The equation of state of the Hubbard model with correlated hopping on the diamond chain

Spin-½ electrons move on an infinite one-dimensional lattice with sites A, B and C in each cell. Each cell's bonds, with the far end's cell offset in brackets, are A–B, A–C, B–A(1), C–A(1). Coordination numbers are 4 for A, and 2 for B and C.

  H = Σ_bonds [−t T_ij + κ(X_ij + X_ji)] + Σ_sites U d_i,

with T_ij = Σ_σ (c†_iσ c_jσ + h.c.), n_i = n_i↑ + n_i↓, d_i = n_i↑ n_i↓ and X_ij = Σ_σ (c†_iσ c_jσ + h.c.) n_i,−σ. Here t = 1, κ = 0.2 and U = 4. Let e(n) be the ground-state energy per site at n electrons per site. What do bounds on it prove about the chemical potential, the charge gap at n = 2/3 and phase separation?

Bounds are rounded outwards (lower ones down, upper ones up), the lines' intercepts down and trial values Φ up. Percentages come from the printed numbers.

Lower bounds come from Anderson's argument. In a symmetry-averaged state equivalent terms have equal means, so one cell of H − μ Σ n_i has the same mean as any cluster operator h with the same total coefficient for each type of term. That mean is at least the lowest level of h over all particle numbers. The equivalent sites are B ~ C. The coefficients are optimized on the sites A0 B0 C0 A1, and then on A0 B0 C0 A1 B1 C1 A2 B2, in 4 s a point. Sites are named by position, so B1 is site B of cell 1. Upper bounds are from matrix-product states of bond dimension up to 56. The gap between the two is given relative to the energy that the upper bound gains over uncorrelated sites, filled at random so as to minimize just the on-site terms.

At n = 2/3, with sites numbered from 1 as listed, the coefficients on four sites, at μ = 0.95, round to
  h = −4(T_12 + T_13 + T_24 + T_34)/4 + 0.8(X_12 + X_13 + X_42 + X_43)/4 + 0.8(X_21 + X_24 + X_31 + X_34)/4 + 4(d_1 + d_4)/2 + 8(d_2 + d_3)/2 − 0.95(n_1 + n_4)/2 − 1.9(n_2 + n_3)/2.
With 0, 1, 2, … electrons the lowest levels are about 0.00, −2.73, −4.722, −4.719, −4.61, −3.08, −0.88, 2.59, 6.30. The proved minimum gives e ≥ [−4.7219 + 0.95 × 2]/3 ≥ −0.9407. A separate certificate, not shown, has less rounded coefficients, and its own minimum over all particle numbers gives −0.9401.

The table's other lower bounds, including all those on 8 sites, come from separate certificates that are not shown. Unless stated otherwise, what follows uses the better lower bound in each row. Each certificate holds at every density, as a line of slope μ below e(n).
n | lower bound, 4 sites | lower bound, 8 sites | upper bound | uncorrelated sites | gap | the better bound's line
1/6 | −0.4715 | −0.4529 | −0.4373 | 0 | 3.6% | −0.0551 − 2.387n
1/3 | −0.8340 | −0.7698 | −0.7353 | 0 | 4.7% | −0.3282 − 1.325n
1/2 | −1.0923 | −0.9035 | −0.8513 | 0 | 6.1% | −0.7285 − 0.35n
2/3 | −0.9401 | −0.8502 | −0.8238 | 0 | 3.2% | −1.4562 + 0.909n
5/6 | −0.7742 | −0.6857 | −0.6407 | 0 | 7.0% | −1.5282 + 1.011n
1 | −0.5805 | −0.4561 | −0.4271 | 0 | 6.8% | −2.8941 + 2.438n
4/3 | 0.6304 | 0.7104 | 0.7386 | 1.3333 | 4.7% | −4.1003 + 3.608n
5/3 | 2.1206 | 2.1603 | 2.1831 | 2.6667 | 4.7% | −6.2481 + 5.045n
11/6 | 3.0504 | 3.0543 | 3.0628 | 3.3333 | 3.1% | −7.2289 + 5.609n
Exactly, e(0) = 0 and e(2) = 4.

Since e is convex, its slopes on either side of n lie between those of any chords to a lower and a higher density. The best chords give:
  n = 1/6: μ ≥ (−0.4529 − 0)/(1/6) ≥ −2.72 and μ ≤ (−0.7353 + 0.4529)/(1/6) ≤ −1.69
  n = 1/3: μ ≥ (−0.7698 + 0.4373)/(1/6) ≥ −2.00 and μ ≤ (−0.8513 + 0.7698)/(1/6) ≤ −0.48
  n = 1/2: μ ≥ (−0.9035 + 0.7353)/(1/6) ≥ −1.01 and μ ≤ (−0.8238 + 0.9035)/(1/6) ≤ 0.48
  n = 2/3: μ ≥ (−0.8502 + 0.8513)/(1/6) ≥ 0.00 and μ ≤ (−0.6407 + 0.8502)/(1/6) ≤ 1.26
  n = 5/6: μ ≥ (−0.6857 + 0.8238)/(1/6) ≥ 0.82 and μ ≤ (−0.4271 + 0.6857)/(1/6) ≤ 1.56
  n = 1: μ ≥ (−0.4561 + 0.6407)/(1/6) ≥ 1.10 and μ ≤ (0.7386 + 0.4561)/(1/3) ≤ 3.59
  n = 4/3: μ ≥ (0.7104 + 0.4271)/(1/3) ≥ 3.41 and μ ≤ (2.1831 − 0.7104)/(1/3) ≤ 4.42
  n = 5/3: μ ≥ (2.1603 − 0.7386)/(1/3) ≥ 4.26 and μ ≤ (3.0628 − 2.1603)/(1/6) ≤ 5.42
  n = 11/6: μ ≥ (3.0543 − 2.1831)/(1/6) ≥ 5.22 and μ ≤ (4 − 3.0543)/(1/6) ≤ 5.68
The charge gap at n = 2/3, the jump of the slope, is at most 1.26 − 0.00 = 1.26. Chords cannot show that it is positive.

If two densities coexist, e is linear between them. That rules out these pairs, and any that enclose them:
  0 and 1/3: mixed with weights 1/2 and 1/2, they have energy at least −0.3849, but e(1/6) ≤ −0.4373;
  1/6 and 1/2: mixed with weights 1/2 and 1/2, they have energy at least −0.6782, but e(1/3) ≤ −0.7353;
  1/3 and 2/3: mixed with weights 1/2 and 1/2, they have energy at least −0.8100, but e(1/2) ≤ −0.8513;
  1/2 and 5/6: mixed with weights 1/2 and 1/2, they have energy at least −0.7946, but e(2/3) ≤ −0.8238;
  5/6 and 4/3: mixed with weights 2/3 and 1/3, they have energy at least −0.2204, but e(1) ≤ −0.4271;
  1 and 5/3: mixed with weights 1/2 and 1/2, they have energy at least 0.8521, but e(4/3) ≤ 0.7386;
  4/3 and 11/6: mixed with weights 1/3 and 2/3, they have energy at least 2.2730, but e(5/3) ≤ 2.1831;
  5/3 and 2: mixed with weights 1/2 and 1/2, they have energy at least 3.0801, but e(11/6) ≤ 3.0628.

At a given μ the density minimizes e − μn. A line a + sn and a trial value Φ of e − μn then require a + (s − μ)n ≤ Φ.
  At μ = −1 the state with n = 1/3 reaches −0.4019, so n ≥ (−0.4019 + 0.0551)/(−2.387 + 1) ≥ 0.25 and n ≤ (−0.4019 + 0.7285)/(−0.35 + 1) ≤ 0.51.
  At μ = 1 the state with n = 2/3 reaches −1.4904, so n ≥ (−1.4904 + 0.7285)/(−0.35 − 1) ≥ 0.56 and n ≤ (−1.4904 + 2.8941)/(2.438 − 1) ≤ 0.98.
  At μ = 2.5 the state with n = 1 reaches −2.9271, so n ≥ (−2.9271 + 1.5282)/(1.011 − 2.5) ≥ 0.93 and n ≤ (−2.9271 + 4.1003)/(3.608 − 2.5) ≤ 1.06.
  At μ = 4 the state with n = 4/3 reaches −4.5947, so n ≥ (−4.5947 + 4.1003)/(3.608 − 4) ≥ 1.26 and n ≤ (−4.5947 + 6.2481)/(5.045 − 4) ≤ 1.59.